Bounds on the magnetization curve of the mixed-spin (1, 1/2) Heisenberg antiferromagnet on a bond-depleted simple cubic lattice, J = (1, 1/2, 3/4, 1)

Spins 1 (A and B sites) and 1/2 (C and D sites) sit on an infinite simple cubic lattice with 1/9 of its bonds removed. Its 3D cell has six sites (A1, A2, B, C1, C2, D), and C1(1,0,0) is C1 shifted by (1,0,0) cells. Each cell's 16 bonds form four symmetry classes:
class 1, J₁ = 1: A1–C1, A1–C1(1,0,0), A1–C1(0,1,0), A1–C1(1,1,0), A2–C2, A2–C2(−1,0,0), A2–C2(0,−1,0), A2–C2(−1,−1,0) (making sheets)
class 2, J₂ = 1/2: B–D, B–D(−1,0,0), B–D(0,1,0), B–D(−1,1,0) (making sheets)
class 3, J₃ = 3/4: A1–C2, A2–C1 (making dimers)
class 4, J₄ = 1: A1–B(0,0,−1), A2–B (making three-site paths)
H = Σ J Sᵢ·Sⱼ − h Σ Sᶻᵢ counts each bond once, with ħ = 1. Bound the ground-state energy per site e at every h ≥ 0, and the field h* at which all spins become polarized.

Decimal bounds and ranges are rounded outwards (lower ends down, upper ends up). Gaps and the trial energy's size come from the rounded bounds.

Let c₁, c₂, c₃, c₄ be the mean of ⟨S·S⟩ over each class, and m that of ⟨Sᶻ⟩, which by site letter is m = (1/3)m(A) + (1/6)m(B) + (1/3)m(C) + (1/6)m(D). Then e = (4/3)c₁ + (1/3)c₂ + (1/4)c₃ + (1/3)c₄ − hm. A piece with total spin T has Tᶻ ≤ T, so any rising line under its levels, plotted against T, is an operator inequality in Tᶻ. Averaged over the piece's symmetry copies, it holds for these means in any state. S₁, S₂, … are a piece's spins as listed, and a sum of spins shares its letter with its quantum number.

The bond C1–A1 has levels −1, 1/2 at T = 1/2, 3/2, so c₁ ≥ max[−1, (3/2)m(A) + (3/2)m(C) − 7/4].
The bond D–B likewise gives c₂ ≥ max[−1, (3/2)m(B) + (3/2)m(D) − 7/4].
The bond C2–A1 likewise gives c₃ ≥ max[−1, (3/2)m(A) + (3/2)m(C) − 7/4].
The bond A1–B(0,0,−1) has levels −2, −1, 1 at T = 0, 1, 2, so c₄ ≥ max[−2, m(A) + m(B) − 2, 2m(A) + 2m(B) − 3].
(a) On the five-arm star {C1, A1, A2, A1(−1,0,0), A1(0,−1,0), A1(−1,−1,0)}, K = S₂+…+S₆ and T = S₁+K give S₁·K = (1/2)T(T+1) − (1/2)K(K+1) − 3/8. Its lowest level for each T is −1, −3/2, −2, −5/2, −3, 5/2 at T = 1/2, 3/2, 5/2, 7/2, 9/2, 11/2, and Tᶻ averages to 5m(A) + m(C). So
  4c₁ + c₃ ≥ max[−3, (55/2)m(A) + (11/2)m(C) − 111/4].
(b) On the two-arm star {A1, C1, B(0,0,−1)}, K = S₂+S₃ and T = S₁+K give S₁·K = (1/2)T(T+1) − (1/2)K(K+1) − 1. Its lowest level for each T is −5/2, −1, 3/2 at T = 1/2, 3/2, 5/2, and Tᶻ averages to m(A) + m(B) + m(C). So
  c₁ + c₄ ≥ max[−5/2, (3/2)m(A) + (3/2)m(B) + (3/2)m(C) − 13/4, (5/2)m(A) + (5/2)m(B) + (5/2)m(C) − 19/4].
(c) On the six-arm star {B, D, D(−1,0,0), D(0,1,0), D(−1,1,0), A2, A1(0,0,1)}, K = S₂+…+S₇ and T = S₁+K give S₁·K = (1/2)T(T+1) − (1/2)K(K+1) − 1. Its lowest level for each T is −2, −3, −4, −5, −1, 4 at T = 0, 1, 2, 3, 4, 5, and Tᶻ averages to 2m(A) + m(B) + 4m(D). So
  4c₂ + 2c₄ ≥ max[−5, 8m(A) + 4m(B) + 16m(D) − 17, 10m(A) + 5m(B) + 20m(D) − 21].
(d) On the square {C1(1,0,0), C1(1,1,0), A1, A1(1,0,0)} (opposite corners first), K = S₁+S₂, L = S₃+S₄ and T = K+L give K·L = (1/2)T(T+1) − (1/2)L(L+1) − (1/2)K(K+1). Its lowest level for each T is −2, −3, −1, 2 at T = 0, 1, 2, 3, and Tᶻ averages to 2m(A) + 2m(C). So
  4c₁ ≥ max[−3, 4m(A) + 4m(C) − 5, 6m(A) + 6m(C) − 7].

Minimizing e under these, with c₁ ≤ 1/2, c₂ ≤ 1/2, c₃ ≤ 1/2, c₄ ≤ 1, |m(A)| ≤ 1, |m(B)| ≤ 1, |m(C)| ≤ 1/2 and |m(D)| ≤ 1/2, gives a broken line:
h | optimal c₁, c₂, c₃, c₄ | optimal m(A), m(B), m(C), m(D) | e ≥
0 to 1 | −3/4, −3/8, 0, −7/4 | 1/4, 0, 1/4, 1/2 | −41/24 − (1/4)h
1 to 3/2 | −25/44, −25/88, −8/11, −85/44 | 1/4, −2/11, 19/44, 1/2 | −443/264 − (37/132)h
3/2 to 381/68 | −25/44, −27/44, −8/11, −14/11 | 49/132, 17/66, 41/132, 1/2 | −69/44 − (35/99)h
381/68 to 393/68 | −25/68, −11/17, −29/68, −41/34 | 13/34, 4/17, 1/2, 1/2 | −991/816 − (5/12)h
393/68 to 6 | −1/4, −2/5, −1/4, −9/10 | 1/2, 2/5, 1/2, 1/2 | −199/240 − (29/60)h
6 to 8 | −1/4, −1/4, −1/4, −3/4 | 9/16, 1/2, 7/16, 1/2 | −35/48 − (1/2)h
8 to 65/8 | −1/4, 1/2, −1/4, 1/2 | 3/4, 1, 1/4, 1/2 | −1/16 − (7/12)h
above 65/8 | 1/2, 1/2, 1/2, 1 | 1, 1, 1/2, 1/2 | 31/24 − (3/4)h
As e is concave in h, and its slope is at least −3/4, only the corners need proof, each by a positive combination of the inequalities. For example:
  h = 0: e = (1/4)(4c₁ + c₃) + (1/6)(c₁ + c₄) + (1/6)(2c₂ + c₄) + (1/6)c₁ ≥ −3/4 − 5/12 − 5/12 − 1/8 = −41/24
  h = 393/68: e = (1/17)(−m(C)) + (53/136)(−m(D)) + (31/204)(2c₂ − 3m(B) − 3m(D)) + (1/8)(2c₃ − 3m(A) − 3m(C)) + (65/408)(2c₁ + 2c₄ − 3m(A) − 3m(B) − 3m(C)) + (1/68)(2c₂ + c₄ − 4m(A) − 2m(B) − 8m(D)) + (69/68)(c₁ − m(A) − m(C)) ≥ −1/34 − 53/272 − 217/408 − 7/16 − 845/816 − 1/8 − 345/272 = −739/204
  h = 65/8: e = (1/48)(−m(B)) + (41/48)(−m(D)) + (1/2)(2c₁ − 3m(A) − 3m(C)) + (1/6)(2c₂ − 3m(B) − 3m(D)) + (1/8)(2c₃ − 3m(A) − 3m(C)) + (1/6)(2c₁ + 2c₄ − 5m(A) − 5m(B) − 5m(C)) ≥ −1/48 − 41/96 − 7/4 − 7/12 − 7/16 − 19/12 = −461/96

Trial states give upper bounds. In the cone state the spins have azimuth 0° at A1, 0° at A2, 180° at B, 180° at C1, 180° at C2, 0° at D in every cell, and one polar angle θ. So e ≤ −(31/24) sin²θ + (31/24) cos²θ − (3/4)h cos θ, which is least at cos θ = (9/62)h, up to 1.
State 1 has A1, A2 and D down and the rest up: c₁ = −1/2, c₂ = −1/2, c₃ = −1/2, c₄ = −1 and m = −1/12, so e ≤ −31/24 + (1/12)h.
State 2 has B, C1 and C2 down and the rest up: c₁ = −1/2, c₂ = −1/2, c₃ = −1/2, c₄ = −1 and m = 1/12, so e ≤ −31/24 − (1/12)h.
State 3 has all spins up: c₁ = 1/2, c₂ = 1/2, c₃ = 1/2, c₄ = 1 and m = 3/4, so e ≤ 31/24 − (3/4)h.

The pieces are added one at a time below. Gaps are relative to 1.291, the size of the trial energy at h = 0. The last column is what the inequalities allow once e is at most the trial energy, before that is rounded.
h | e ≥ from bonds | with (a) | with (b) | with (c) | with (d) | e ≤ | gap | m over its saturated value
0 | −2.584 | −2.042 | −1.917 | −1.730 | −1.709 | −1.291 (state 1) | 32% | ≤ 0.54
2 | −3.084 | −2.570 | −2.506 | −2.313 | −2.276 | −1.509 (cone) | 59% | ≤ 0.72
4 | −3.584 | −3.217 | −3.139 | −3.065 | −2.983 | −2.162 (cone) | 64% | 0.15 to 0.86
6 | −4.250 | −4.017 | −3.817 | −3.817 | −3.730 | −3.251 (cone) | 37% | 0.34 to 0.98
8 | −5.084 | −4.984 | −4.739 | −4.739 | −4.730 | −4.708 (state 3) | 1.7% | 0.65 to 1.00

Above h = 65/8 the lower bound equals the polarized state's energy, so h* ≤ 65/8. The cone is lower than that state up to h = 62/9. Small tilts εu, with u = −5, −5, 2, 8, 8, −1 on A1, A2, B, C1, C2, D, do better. As Σ(uᵢ − uⱼ)² is 1352, 36, 338 and 98 by class, they change a cell's energy by ε²/2 times hΣSᵢuᵢ² − ΣJSᵢSⱼ(uᵢ − uⱼ)² = (237/2)h − 3639/4, which is negative for h < 1213/158. So 7.677 ≤ h* ≤ 8.125.